Bounds without integrals for a Coulomb-plus-quadratic potential in three dimensions

(a) A particle in three dimensions has H = −∇² + V with V = 2r² − 4/r (ħ²/2m = 1). E₀ is its lowest energy with angular momentum ℓ = 1. Enclose E₀ between the extremes of local energies.
(b) As in (a), with V = 2r² − 6/r.
(c) As in (a), with V = 2r² − 10/r.

Bounds are rounded outwards (lower ones down, upper ones up). Gaps and percentages come from the rounded numbers as printed.

(a) Writing ψ = rYf(r), with Y a spherical harmonic, makes f a radial function in 5 dimensions, with ∇²f = f″ + 4f′/r and weight r⁴.

The positive function φ = exp(−∫W dr) has the local energy U = Hφ/φ = V + div W − W², where div W = W′ + 4W/r. Barta's inequality gives E₀ ≥ inf U. If φ has finite energy, its energy is an average of U, so E₀ ≤ sup U too.

With W = a, U = 2r² − a² + (4a − 4)/r, and inf U is largest near a = 2.00. For W = 2,
  div W = 8/r and W² = 4
  U = 2r² − 4 + 4/r
  r(U − 2) = 2r³ − 6r + 4 = (r − 1)²(2r + 4) ≥ 0
so E₀ ≥ 2.

With W = br + a, U = (2 − b²)r² − 2abr + 5b − a² + (4a − 4)/r, and inf U is largest near a = 1.00 and b = 1.04. For W = r + 1,
  div W = 5 + 4/r and W² = r² + 2r + 1
  U = r² − 2r + 4
  U − 3 = r² − 2r + 1 = (r − 1)² ≥ 0
so E₀ ≥ 3.

The same form can make sup U small instead. For W = 17r/12 + 7/12,
  div W = 85/12 + 7/(3r) and W² = 289r²/144 + 119r/72 + 49/144
  U = −r²/144 − 119r/72 + 971/144 − 5/(3r)
  r(41/12 − U) = r³/144 + 119r²/72 − 479r/144 + 5/3 = (r − 1)²(r/144 + 5/3) ≥ 0
so E₀ ≤ 41/12 < 3.42. Here φ = e^(−17r²/24 − 7r/12) decays.

So 3.00 ≤ E₀ ≤ 3.42, a gap of 8.8% of the kinetic energy (4.79). Numerically (uncertified) E₀ ≈ 3.164. On the same scale the lower bounds 2.00 and 3.00 miss it by 24% and 3.4%, and the upper by 5.3%.

(b) With W = a, U = 2r² − a² + (4a − 6)/r, and inf U is largest near a = 2.23. For W = 2,
  div W = 8/r and W² = 4
  U = 2r² − 4 + 2/r
  r(U + 1/4) = 2r³ − 15r/4 + 2 = 2r(r − 3/4)² + 3(r − 13/16)² + 5/256 ≥ 0
so E₀ ≥ −1/4 = −0.25.

With W = br + a, U = (2 − b²)r² − 2abr + 5b − a² + (4a − 6)/r, and inf U is largest near a = 1.50 and b = 0.866. For W = 5r/6 + 3/2,
  div W = 25/6 + 6/r and W² = 25r²/36 + 5r/2 + 9/4
  U = 47r²/36 − 5r/2 + 23/12
  U − 203/282 = 47r²/36 − 5r/2 + 225/188 = (47/36)(r − 45/47)² ≥ 0
so E₀ ≥ 203/282 > 0.71.

The same form can make sup U small instead. For W = 17r/12 + 11/12,
  div W = 85/12 + 11/(3r) and W² = 289r²/144 + 187r/72 + 121/144
  U = −r²/144 − 187r/72 + 899/144 − 7/(3r)
  r(4/3 − U) = r³/144 + 187r²/72 − 707r/144 + 7/3 = (r − 1)²(r/144 + 85/48) + (121/144)(r − 9/11)² ≥ 0
so E₀ ≤ 4/3 < 1.34. Here φ = e^(−17r²/24 − 11r/12) decays.

So 0.71 ≤ E₀ ≤ 1.34, a gap of 11% of the kinetic energy (5.80). Numerically (uncertified) E₀ ≈ 0.908. On the same scale the lower bounds −0.25 and 0.71 miss it by 20% and 3.4%, and the upper by 7.4%.

(c) With W = a, U = 2r² − a² + (4a − 10)/r, and inf U is largest near a = 2.85. For W = 3,
  div W = 12/r and W² = 9
  U = 2r² − 9 + 2/r
  r(U + 21/4) = 2r³ − 15r/4 + 2 = 2r(r − 3/4)² + 3(r − 13/16)² + 5/256 ≥ 0
so E₀ ≥ −21/4 = −5.25.

With W = br + a, U = (2 − b²)r² − 2abr + 5b − a² + (4a − 10)/r, and inf U is largest near a = 2.50 and b = 0.565. For W = r/2 + 5/2,
  div W = 5/2 + 10/r and W² = r²/4 + 5r/2 + 25/4
  U = 7r²/4 − 5r/2 − 15/4
  U + 65/14 = 7r²/4 − 5r/2 + 25/28 = (7/4)(r − 5/7)² ≥ 0
so E₀ ≥ −65/14 > −4.65.

The same form can make sup U small instead. For W = 3r/2 + 7/4,
  div W = 15/2 + 7/r and W² = 9r²/4 + 21r/4 + 49/16
  U = −r²/4 − 21r/4 + 71/16 − 3/r
  r(−29/8 − U) = r³/4 + 21r²/4 − 129r/16 + 3 = (r − 3/4)²(r/4 + 285/64) + (75/64)(r − 13/20)² ≥ 0
so E₀ ≤ −29/8 < −3.62. Here φ = e^(−3r²/4 − 7r/4) decays.

So −4.65 ≤ E₀ ≤ −3.62, a gap of 11% of the kinetic energy (8.99). Numerically (uncertified) E₀ ≈ −4.426. On the same scale the lower bounds −5.25 and −4.65 miss it by 9.2% and 2.5%, and the upper by 9.0%.